Searching for the best lower bound from a fixed number of operators: the out-of-plane π electrons of the radical cation of hydrazoic acid with its N1–H bond stretched to 2.15 Å

HN₃⁺, the radical cation of hydrazoic acid (SMILES N=[N+]=[N-], with its heavy atoms numbered from the left), with its N1–H bond stretched from 1.02 to 2.15 Å. Bond lengths in Å: N1–N2 1.17; N2–N3 1.13. We keep 3 electrons in 3 atom-centred combinations of ROHF/6-31G orbitals of the doublet, and freeze the other 18. They are 1 = p(N1), 2 = p(N2), 3 = p(N3).

Let a_p and b_p remove an up and a down electron from orbital p, and E_pq = a_p†a_q + b_p†b_q. Then H = Σ h_pq E_pq + ½ Σ (pq|rs) (E_pq E_rs − δ_qr E_ps) is defined by these rounded integrals, with h_pq = h_qp and (pq|rs) = (qp|rs) = (rs|pq). Any others are set to zero. That can drop small repulsion integrals, apart from their mean field, which we add to h. With that and the rounding, this H is only a model of the active space. Energies are in millihartree.
h11 = −1413, h22 = −1776, h33 = −1364, h12 = −178, h13 = 26, h23 = −193
(11|11) = 735, (11|22) = 384, (11|33) = 218, (22|22) = 792, (22|33) = 396, (33|33) = 753
(12|12) = 4, (23|23) = 5
(11|12) = −5, (11|13) = 8, (11|23) = −7, (22|12) = −8, (22|13) = 2, (22|23) = −12, (33|12) = −7, (33|13) = 9, (33|23) = −7

E₀ is the lowest energy of this finite-basis H for 3 electrons with total spin 1/2. ⟨H⟩ is linear in the moments γ_pq = ⟨E_pq⟩ and Γ(pq|rs) = ⟨E_pq E_rs⟩ − δ_qr γ_ps, the spin-free one- and two-electron reduced density matrices (RDMs). As H is real, we can take the state to be real, with γ_pq = γ_qp and Γ(pq|rs) = Γ(rs|pq) = Γ(qp|sr). Minimizing ⟨H⟩ over all values of the moments that meet a chosen set of necessary conditions is a semidefinite program, and gives a lower bound (the variational 2-RDM method, or bootstrap).

Our operators are the excitations E_pq, the triplet excitations M_pq = √6 b_p†a_q, the singlet pairs S_pq = b_q a_p + b_p a_q, the triplet pairs T_pq = √6 a_q a_p, the hole pairs S† and T†, and c_p = √2 a_p and c†. The square roots only clear fractions. Averaging a state over all directions of its spin leaves γ and Γ unchanged, so we always do so, for trial states too. Then γ and Γ determine the averages of our operators' products. Normal ordering gives
⟨E_pq†E_rs⟩ = δ_pr γ_qs + Γ(qp|rs)
⟨M_pq†M_rs⟩ = 3δ_pr γ_qs − Γ(qp|rs) − 2Γ(qs|rp)
⟨S_pq†S_rs⟩ = Γ(pr|qs) + Γ(ps|qr)
⟨c_p†c_q⟩ = γ_pq
For holes, add 2δ_pq w_rs + 2δ_rs w_pq − δ_ps w_rq − δ_rq w_ps to each Γ(pq|rs), where w = δ − γ.

The N-representability conditions that we impose are:
- Sum rules, two for the number of electrons and one for the total spin: R = Σ γ_pp − 3, R_pq = Σ_r Γ(pq|rr) − 2γ_pq and V = Σ Γ(pq|qp) are zero.
- Box bounds: 0 ≤ γ_pp ≤ 2, 0 ≤ Γ(pp|qq) ≤ 4, and any other γ is within ±1 and Γ within ±2.
- ⟨A†A⟩ ≥ 0 for each single operator A above.
- The square O†O has ⟨O†O⟩ ≥ 0 for every real combination O of the operators in a chosen basis, so that their moment matrix ⟨A†B⟩ is positive semidefinite. It has a block for each type of operator, and the constant 1 counts as type E. Complete blocks give the P (S, T), Q (S†, T†) and G (E, M) conditions.

This H is small enough to diagonalize, so we do that first. To make a trial state, we take the main kets of the exact lowest state, and optimize and round their amplitudes. This trial state, which we don't normalize, gives an upper bound. In its kets, pq creates the singlet pair a_p†b_q† + a_q†b_p†, pp creates a_p†b_p†, and a lone p creates a_p†.
ψ = 50|22 1⟩ + 39|23 1⟩ − 38|22 3⟩ − 30|12 3⟩ + 24|33 1⟩ − 22|11 3⟩ − 16|11 2⟩ + 13|33 2⟩
Its energy is U ≈ −3946.422, and its correlation energy, counted from the determinant of its most occupied natural orbitals, is 47. The orbitals hold 0.93, 1.23 and 0.84 electrons. By the gap we mean U minus the lower bound, and by a gain or loss a rise or fall of the lower bound. We also solve with complete blocks beforehand, and use that bound and E₀ to judge our progress and decide when to stop.

We start with the operators that come nearest to annihilating ψ, those whose ⟨A†A⟩ in ψ is under 0.5 times its average over all states with this number and spin:
Block E: E13, E31
Block M: M21, M23
Block S: S11, S13, S33
Block S†: S22†
Block T†: T23†
The bound is then −4468.

We may add 12 operators, and want the smallest gap. We first choose them greedily. At each step we look for single operators or small groups that would rule out the current minimizer, and shortlist them, mainly by cheap estimates that use ψ. We try each candidate by solving again, and keep the one that raises the bound most per operator. Those that we show or work through are picked afterwards: the winner, and a sample that favours large gains and violations. Choices are made before rounding, and ties or very near ties are broken arbitrarily. Gains, losses and computed bounds follow from the rounded gaps, so a very small gain or loss shows as zero. Moments, matrix entries, weights and other diagnostics are each rounded from unrounded values, so they can disagree in the last digits, or show as zero when small. Numbers are computed in floating point unless they are called proved. Proved bounds are rounded outwards, and the windows between them come from the printed numbers, as do percentages. By the minimizer we mean the optimal moments, taken near their analytic centre if they aren't unique.

The dual solution is a certificate: it writes ⟨H⟩ as the bound plus nonnegative terms, such as weighted squares. A term's slack is its value in ψ, so the slacks add up to the gap and show where the bound, or ψ, falls short. In a tight certificate, an operator's square can therefore have a large weight only if the operator nearly annihilates ψ. A certificate's split into squares isn't unique, so squares that we quote in different places can come from different splits.

Step 1. The gap is 522. We try 22 candidates, and show 11.
Terms with most slack, taking at most one from each block: 379(1 − γ12) has 167; 414(1 − γ23) has 124; 60(1 + γ13) has 54.
(a) The minimizer has Γ(13|22) = −1.95 (−0.30 in ψ; coefficient 4 in ⟨H⟩, counting every term with this moment), γ11 = 1.00, γ22 = 1, γ33 = 1.00, Γ(13|13) = 0.00, Γ(13|31) = 1.00 and Γ(22|22) = 0. For O = E22 + 0.6 E13 + 0.6 E31,
⟨O†O⟩ = [γ22 + Γ(22|22)] + 0.36[γ33 + Γ(13|31)] + 0.36[γ11 + Γ(13|31)] + 2.4Γ(13|22) + 0.72Γ(13|13) = 1.00 + 0.72 + 0.72 − 4.68 + 0.00 = −2.24, against 1.3 in ψ.
Adding E22 gains 27.
(b) The minimizer has γ13 = −1 (−0.11 in ψ; coefficient 52 in ⟨H⟩), γ12 = 1 (0.56 in ψ; coefficient −356 in ⟨H⟩) and γ23 = 1 (0.70 in ψ; coefficient −386 in ⟨H⟩). For O = c1 − c2 + c3,
⟨O†O⟩ = γ11 + γ22 + γ33 − 2γ12 + 2γ13 − 2γ23 = 1.00 + 1.00 + 1.00 − 2.00 − 2.00 − 2.00 = −3.00, against 0.27 in ψ.
Adding c1, c2 and c3 would constrain γ12, γ23 and γ13, whose box-bound terms have slack 167 + 124 + 54 = 345. They gain 120.
Gains from other candidates: E22, E23 and E32 → 58; M11, M12 and M13 → 45; M12 → 6; S12 → 8; S22 → 18; S11† → 8; S11† and S12† → 22; S33† → 10; T13† → 0.
We keep c1, c2 and c3.

Step 2. The gap is 402. We try 22 candidates, and show 13.
Slack in each block or other part of the certificate, leaving out any that rounds to zero: box bounds 222, single operators 19, S 62, S† 9, c 90.
(a) The minimizer has Γ(11|12) = −2 (0.24 in ψ; coefficient −10 in ⟨H⟩), Γ(11|11) = 0, Γ(11|22) = 1 and Γ(12|21) = 0. For O = S11 + 0.9 S12,
⟨O†O⟩ = 2Γ(11|11) + 0.81[Γ(11|22) + Γ(12|21)] + 3.6Γ(11|12) = 0.00 + 0.81 − 7.20 = −6.39, against 1.9 in ψ.
Adding S12 would constrain Γ(11|12), whose box-bound term has slack 4. It gains 8. The new minimizer satisfies this square mainly by moving Γ(11|12) from −2 to 0.00.
(b) The minimizer has Γ(23|23) = −2 (0.19 in ψ; coefficient 5 in ⟨H⟩), γ22 = 1, γ33 = 1, Γ(22|22) = 0 and Γ(33|33) = 0. For O = S22† + S33†,
⟨O†O⟩ = [4 − 4γ22 + 2Γ(22|22)] + [4 − 4γ33 + 2Γ(33|33)] + 4Γ(23|23) = 0.00 + 0.00 − 8.00 = −8.00, against 2.0 in ψ.
Adding S33† would constrain Γ(23|23), whose box-bound term has slack 11. It gains 10. The new minimizer satisfies this square mainly by moving Γ(23|23) from −2 to 0.
(c) The minimizer has Γ(12|12) = −2 (0.13 in ψ; coefficient 4 in ⟨H⟩) and γ11 = 1. For O = M12 − M21,
⟨O†O⟩ = [3γ22 − 2Γ(11|22) − Γ(12|21)] + [3γ11 − 2Γ(11|22) − Γ(12|21)] + 6Γ(12|12) = 1.00 + 1.00 − 12.00 = −10.00, against 3.3 in ψ.
Adding M12 would constrain Γ(12|12), whose box-bound term has slack 9. It gains 7. The new minimizer satisfies this square mainly by moving Γ(12|12) from −2 to −0.67.
Gains from other candidates: E22 → 44; E22 and E23 → 63; M12, M22 and M32 → 70; M22 → 6; M32 → 7; S22 → 18; S23 → 0; S11† → 8; T13† → 0; c1†, c2† and c3† → 173.
We keep c1†, c2† and c3†.

Step 3. The gap is 228.6. We try 23 candidates, and show 10.
Terms with most slack: the square of S33 − 0.74 S11 + … with weight 81 has 37; the square of c2 − 0.73 c3 − 0.68 c1 with weight 171 has 37; the square of c2† + 0.73 c3† + 0.68 c1† with weight 111 has 23.
(a) The minimizer has Γ(23|23) = −2 (0.19 in ψ; coefficient 5 in ⟨H⟩), γ22 = 1, γ33 = 1.00, Γ(22|33) = 1.00 and Γ(23|32) = −1.00. For O = M23 − M32,
⟨O†O⟩ = [3γ33 − 2Γ(22|33) − Γ(23|32)] + [3γ22 − 2Γ(22|33) − Γ(23|32)] + 6Γ(23|23) = 2.00 + 2.00 − 12.00 = −8.00, against 3.6 in ψ.
Adding M32 gains 6.7.
(b) The minimizer has Γ(12|12) = −2 (0.13 in ψ; coefficient 4 in ⟨H⟩), Γ(11|11) = 0.00 and Γ(22|22) = 0. For O = S11 + S22,
⟨O†O⟩ = 2Γ(11|11) + 2Γ(22|22) + 4Γ(12|12) = 0.00 + 0.00 − 8.00 = −8.00, against 2.0 in ψ.
Adding S22 gains 18.0.
Gains from other candidates: E22 and E23 → 18.3; M11, M12 and M22 → 24.6; M12 → 6.3; S12 → 7.9; S23 → 0.0; S12† → 5.3; S23† → 12.6; T13† → 0.0.
We keep S22, which takes a singlet pair from p(N2).

If a square averages to −v at the minimizer, forcing it up to zero should raise the bound by about kv²/2, where k is its stiffness. A new operator often gains more than that, since it allows other squares too. One extra solve gives the stiffness of every square: 1/k = gᵀ(∇²Φ)⁻¹g, where g is the gradient of that average with respect to the independent moments, and Φ = −μ Σ log det is the interior-point solver's barrier, summed over the blocks and scalar inequalities, at the central path's point with μ = gap/200. These estimates can be a poor guide, so we leave them out at steps where box bounds account for much of the gap.

Step 4. The gap is 210.6. We try 22 candidates, and show 11.
(a) The minimizer has Γ(11|12) = −2 (0.24 in ψ; coefficient −10 in ⟨H⟩), γ11 = 1.00, γ12 = 0.68, γ22 = 1, Γ(11|11) = 0.00, Γ(11|22) = 1.00 and Γ(12|21) = 0.00. For O = M12 − 0.9 M11,
⟨O†O⟩ = [3γ22 − 2Γ(11|22) − Γ(12|21)] + 0.81[3γ11 − 3Γ(11|11)] − 1.8[3γ12 − 3Γ(11|12)] = 1.00 + 2.43 − 14.47 = −11.04, against 1.9 in ψ.
Adding M11 and M12 would give the enlarged matrix the lowest eigenvalue −8.1, whose eigenvector's square has stiffness 0.62, which suggests a gain of 20. They gain 8.4, and separately they gain 5.7 and 0.0.
(b) The minimizer has Γ(22|23) = 2 (0.47 in ψ; coefficient −24 in ⟨H⟩), Γ(22|22) = 0, Γ(22|33) = 1.00 and Γ(23|32) = −1.00. For O = S22 − S23,
⟨O†O⟩ = 2Γ(22|22) + [Γ(22|33) + Γ(23|32)] − 4Γ(22|23) = 0.00 + 0.00 − 8.00 = −8.00, against 0.43 in ψ.
Adding S23 would give eigenvalue −4.2 and stiffness 4.6, so we expect 41. It gains 20.0.
(c) For O = M32 + 0.9 M22,
⟨O†O⟩ = [3γ22 − 2Γ(22|33) − Γ(23|32)] + 0.81[3γ22 − 3Γ(22|22)] − 5.4Γ(22|23) = 2.00 + 2.43 − 10.80 = −6.37, against 0.75 in ψ.
Adding M22 and M32 would give eigenvalue −5.8 and stiffness 2.6, so we expect 44. They gain 16.3, and separately they gain 6.3 and 0.0.
Gains from other candidates: E22 and E23 → 18.3; M11, M12 and M22 → 16.8; M12 and M22 → 13.0; M31 → 0.0; S12 → 11.9; S11† and S12† → 13.3; S23† → 12.6; T13† → 0.0.
We keep S23, which takes a singlet pair from p(N2) and p(N3).

Step 5. The gap is 190.6. We try 22 candidates, and show 6.
The off-diagonal moments that lower the minimizer's energy most, relative to ψ, are γ12 = 0.68 (0.56 in ψ; coefficient −356 in ⟨H⟩), Γ(12|22) = 2 (0.36 in ψ; coefficient −16 in ⟨H⟩), γ23 = 0.733 (0.701 in ψ; coefficient −386 in ⟨H⟩) and Γ(12|33) = 1.36 (0.52 in ψ; coefficient −14 in ⟨H⟩).
The minimizer has Γ(12|22) = 2 (0.36 in ψ; coefficient −16 in ⟨H⟩), γ11 = 1.00, γ12 = 0.68, γ22 = 1, Γ(11|22) = 1.00, Γ(12|21) = 0.00 and Γ(22|22) = 0. For O = S22† − 0.8 S12†,
⟨O†O⟩ = [4 − 4γ22 + 2Γ(22|22)] + 0.64[2 − γ11 − γ22 + Γ(11|22) + Γ(12|21)] − 1.6[2Γ(12|22) − 2γ12] = 0.00 + 0.64 − 4.22 = −3.58, against 1.5 in ψ.
Adding S12† would give eigenvalue −2.2 and stiffness 4.2, so we expect 10. It gains 5.3.
Other candidates:
add | lowest eigenvector of the enlarged matrix | eigenvalue −v | eigenvector's square in ψ | k | kv²/2 | gain
E11, E21, E22 | 0.7 E21 − 0.6 E22 + 0.5 E11 + … | −2.9 | 0.15 | 10 | 42 | 13.4
M11, M12 | 0.7 M11 − 0.6 M12 − 0.4 M21 + 0.09 M23 | −8.2 | 1.4 | 0.53 | 18 | 8.3
S12 | 0.7 S12 − 0.5 S22 + 0.5 S11 − 0.1 S13 + … | −5.3 | 0.52 | 2.3 | 32 | 11.9
S11†, S12† | 0.7 S12† + 0.7 S11† − 0.3 S22† | −5.5 | 0.12 | 2.3 | 35 | 13.3
S23† | 0.7 S22† + 0.7 S23† | −1.5 | 0.19 | 21 | 24 | 18.2
We keep S23†, which puts a singlet pair into p(N2) and p(N3). To see why S22† and S23† go together, note that S22†|33 1⟩ = −S23†|23 1⟩. These kets have amplitudes 24 and 39 in ψ, so they cancel in S22† + 0.62 S23†. Its square averages to 0.14 in ψ, against 0.34 for S22† alone. The new certificate has S23† in the square of S22† + 0.37 S23†, with weight 28.

In tables, O combines the new operators, and perhaps some already in the basis, so that its square has a negative average at the minimizer.

Steps 6 to 8, showing only what we keep:
step | gap | add | O | ⟨O†O⟩ | in ψ | gain
6 | 172.4 | S33† | S33† + 0.5 S23† | −0.95 | 0.21 | 16.5
7 | 155.9 | S12 | S11 + S12 | −7.9 | 2.2 | 11.8
8 | 144.1 | M22 | M23 + 0.8 M21 − 0.7 M22 | −1.2 | 0.22 | 39.9

With 12 operators added, the bound is −4050.6 and the gap is 104.2.

Later choices can make earlier ones redundant, so we next try swaps. We take out each of the added operators in turn, try up to 20 likely others in its place, and list the best of them. For up to seven rounds we make the best swap, unless it gains very little. After the first round, a table may show only the best swap and a random sample of the others.

Swap 1. The gap is 104.2.
Slack by part: single operators 28, M 22, S 43, S† 1, c† 10.
Terms with most slack: the square of S11 − 0.89 S33 − 0.33 S22 + 0.27 S23 + … with weight 55 has 31; the square of M21 − 0.99 M22 + 0.99 M23 with weight 51 has 22; the square of S11† with weight 32 has 16.
Off the diagonal, the energy is lowered most by γ12 = 0.71 (0.56 in ψ; coefficient −356 in ⟨H⟩), Γ(12|33) = 1.26 (0.52 in ψ; coefficient −14 in ⟨H⟩) and Γ(12|21) = −0.97 (−0.01 in ψ; coefficient 4 in ⟨H⟩).
take out | gap without it | put in | gap then
M22 | 144.1 | S12† | 106.3
S12 | 154.1 | M11 | 148.9
S22 | 164.4 | M12 | 155.7
S23 | 185.8 | S12† | 169.2
S23† | 116.9 | M13 | 111.8
S33† | 116.8 | M13 | 111.8
c1 | 104.2 | S12† | 88.4
c2 | 104.2 | S12† | 88.4
c3 | 104.2 | S12† | 88.4
c1† | 165.9 | S13† | 124.2
c2† | 165.9 | S13† | 124.2
c3† | 164.0 | S13† | 124.2
Without c1, the minimizer has Γ(12|21) = −0.97 (−0.01 in ψ; coefficient 4 in ⟨H⟩), Γ(12|22) = 0.14 (0.36 in ψ; coefficient −16 in ⟨H⟩), γ12 = 0.71 (0.56 in ψ; coefficient −356 in ⟨H⟩), γ11 = 1.01, γ22 = 1.16, Γ(11|22) = 1.14 and Γ(22|22) = 0.42. For O = S12† + 0.9 S22†,
⟨O†O⟩ = [2 − γ11 − γ22 + Γ(11|22) + Γ(12|21)] + 0.81[4 − 4γ22 + 2Γ(22|22)] + 1.8[2Γ(12|22) − 2γ12] = 0.00 + 0.16 − 2.05 = −1.89, against 0.40 in ψ.
We swap c1 for S12†.

Swap 2. The gap is 88.4.
take out | gap without it | put in | gap then
M22 | 180.2 | S11† | 47.2
c2 | 88.4 | S11† | 12.88
c3 | 88.4 | S11† | 12.88
c1† | 134.2 | S11† | 12.88
c3† | 127.0 | S11† | 12.88
Without c2, the minimizer has Γ(11|12) = −0.02 (0.24 in ψ; coefficient −10 in ⟨H⟩), γ12 = 0.73 (0.56 in ψ; coefficient −356 in ⟨H⟩), γ11 = 1.00 (0.93 in ψ), γ22 = 1.17, Γ(11|11) = 0.00, Γ(11|22) = 1.04 and Γ(12|21) = −0.14. For O = S11† + 0.8 S12†,
⟨O†O⟩ = [4 − 4γ11 + 2Γ(11|11)] + 0.64[2 − γ11 − γ22 + Γ(11|22) + Γ(12|21)] + 1.6[2Γ(11|12) − 2γ12] = 0.00 + 0.47 − 2.40 = −1.93, against 0.01 in ψ.
We swap c2 for S11†.

Swap 3. The gap is 12.88.
take out | gap without it | put in | gap then
M22 | 47.2 | S13† | 2.522
S23† | 90.4 | M31 | 79.5
c3 | 12.88 | S13† | 2.522
c1† | 12.88 | S13† | 2.522
c3† | 12.88 | S13† | 2.522
Without M22, the minimizer has γ13 = −0.92 (−0.11 in ψ; coefficient 52 in ⟨H⟩), γ11 = 1, γ33 = 0.91, Γ(11|11) = 0.15, Γ(11|13) = 0.00, Γ(11|33) = 0.88 and Γ(13|31) = −0.88. For O = S13† − 0.9 S11†,
⟨O†O⟩ = [2 − γ11 − γ33 + Γ(11|33) + Γ(13|31)] + 0.81[4 − 4γ11 + 2Γ(11|11)] − 1.8[2Γ(11|13) − 2γ13] = 0.09 + 0.24 − 3.31 = −2.98, against 0.16 in ψ.
We swap M22 for S13†.

Swap 4. The gap is 2.522.
Slack by part: S 1.39, S† 1.13.
take out | gap without it | put in | gap then
S12 | 191.8 | T13† | 24.05
S22 | 72.4 | T13† | 54.5
S23 | 209.3 | M33 | 178.9
S11† | 123.9 | E23 | 84.8
S12† | 193.8 | M22 | 99.2
S13† | 47.2 | M22 | 12.88
S23† | 199.3 | M22 | 89.9
S33† | 118.6 | E21 | 78.9
c3 | 2.522 | – | –
c1† | 2.522 | – | –
c2† | 2.522 | – | –
c3† | 2.522 | – | –
These swaps would gain very little, if anything, so we stop.

A greedy search favours the blocks that it has already opened. So for each block that lacks more than 3 operators at the start, we also try filling it first, and using the others only once it stops gaining. In both stages we undo any last steps that gain little per operator. These are the operators picked, with the gap after each:
Block E first: E22 → 495; E23 → 474; E11, E12, E21 and E33 → 233.1; E32 → 33.9; S23 → 19.55; S22 → 13.02; S12 → 6.87; S23† and S33† → 2.493.
Block M first: M11, M12, M13 and M22 → 453; M31 → 275.3; M32 → 120.1; M33 → 62.4; S22 → 45.5; S12 → 35.3; S11† and S12† → 15.87; S23 → 8.96.
Block S† first: S11† and S12† → 500; S13† → 457; S33† → 440; S23† → 430; S12, S22 and S23 → 2.522.
We also try a beam search, with a tighter shortlist. It extends each basis by only its most promising candidates, and keeps the best four such bases of each size, counting those with equal gaps as one. It picks these, with the gap after each: E22 and E23 → 474; M22 → 405; E21 → 196.8; M13 → 154.4; E32 → 142.7; E12 → 129.5; E11 and E33 → 30.7; S23 → 18.93; S22 → 12.39; S12 → 4.34.

We can also work downwards, by completing blocks and then repeatedly dropping the new operators that the certificate needs least, until few enough are left:
blocks completed | new operators | gap with them all | left after pruning | gap
all | 34 | 1.806 | M12, M22, M31, M32, M33, S12, S22, S23, S11†, S12†, S13†, S23† | 9.22

The best choice that we kept is E11, E12, E21, E22, E23, E32, E33, S12, S22, S23, S23† and S33†, with a gap of 2.493 against the greedy 104.2. It has 5 operators in common with the greedy choice.

Completing every block, which gives all of P, Q and G, would leave a gap of 1.806. Adding the T1 and T2 conditions as well, ⟨O†O + OO†⟩ ≥ 0 for every cubic O, would leave 0.059.

For a proof in whole numbers, we take the conditions that we chose, and leave out operators or split blocks wherever that loses little. We then search for whole numbers near their sum-of-squares certificate for 20⟨H⟩, by lattice reduction and simulated annealing, having found nothing good enough for 4⟨H⟩ or 10⟨H⟩. Each Gram matrix Z below is given by its lower triangle. It is positive semidefinite, since in Gaussian elimination every pivot is positive, and so Σ Z_AB ⟨A†B⟩ ≥ 0.

E11: 2161
E31: −182 1508
E22: −1599 812 1498
E21: 1298 657 −611 1176
E23: 317 −928 −667 −285 688
E13: 368 −364 −473 18 477 653
E12: −999 362 880 −448 −380 −385 559
E33: −517 −731 23 −712 423 155 74 536
Pivots: 2161, 1493, 7.5, 2.6, 2.6, 1.1, 0.04, 0.08

S33: 3145
S11: 182 970
S12: 464 −687 909
S23: −1122 −190 285 834
S22: −510 244 −702 −350 754
S13: 670 279 −272 −477 190 403
Pivots: 3145, 959, 309, 4.4, 2.3, 4.4

S23†: 1142
S33†: 933 763
S22†: 656 535 379
Pivots: 1142, 0.75, 1.0

Sum rules: −24043 R + 4531 R11 + 1950 R12 − 1168 R13 + 5438 R22 − 370 R23 + 460 R33 − 1282 V
Subtract the averages of all these from 20⟨H⟩. For example, these coefficients of 20⟨H⟩ split as follows:
γ12: −7120 = −3220 (E) − 3900 (sum rules)
γ13: 1040 = −1296 (E) + 2336 (sum rules)
γ23: −7720 = −2104 (E) − 6356 (S†) + 740 (sum rules)
Γ(11|23): −280 = 634 (E) − 544 (S) − 370 (sum rules)
Γ(12|22): −320 = 538 (E) − 2808 (S) + 1950 (sum rules)
Γ(12|33): −280 = −1276 (E) − 954 (S) + 1950 (sum rules)
Γ(22|23): −480 = −1334 (E) − 1400 (S) + 2624 (S†) − 370 (sum rules)
Γ(23|33): −280 = 846 (E) − 4488 (S) + 3732 (S†) − 370 (sum rules)
Every moment cancels, and the remainder is −78981.
So E₀ ≥ −78981/20. The computed bound was −3948.915, so this shorter proof gives up 0.135.

With the trial state, we have proved −3949.050 ≤ E₀ ≤ −3946.422, a window of 2.628, or 5.6% of ψ's correlation energy. Our earlier diagonalization gave E₀ ≈ −3946.482, so the lower bound is off by 2.568 and the upper by 0.060.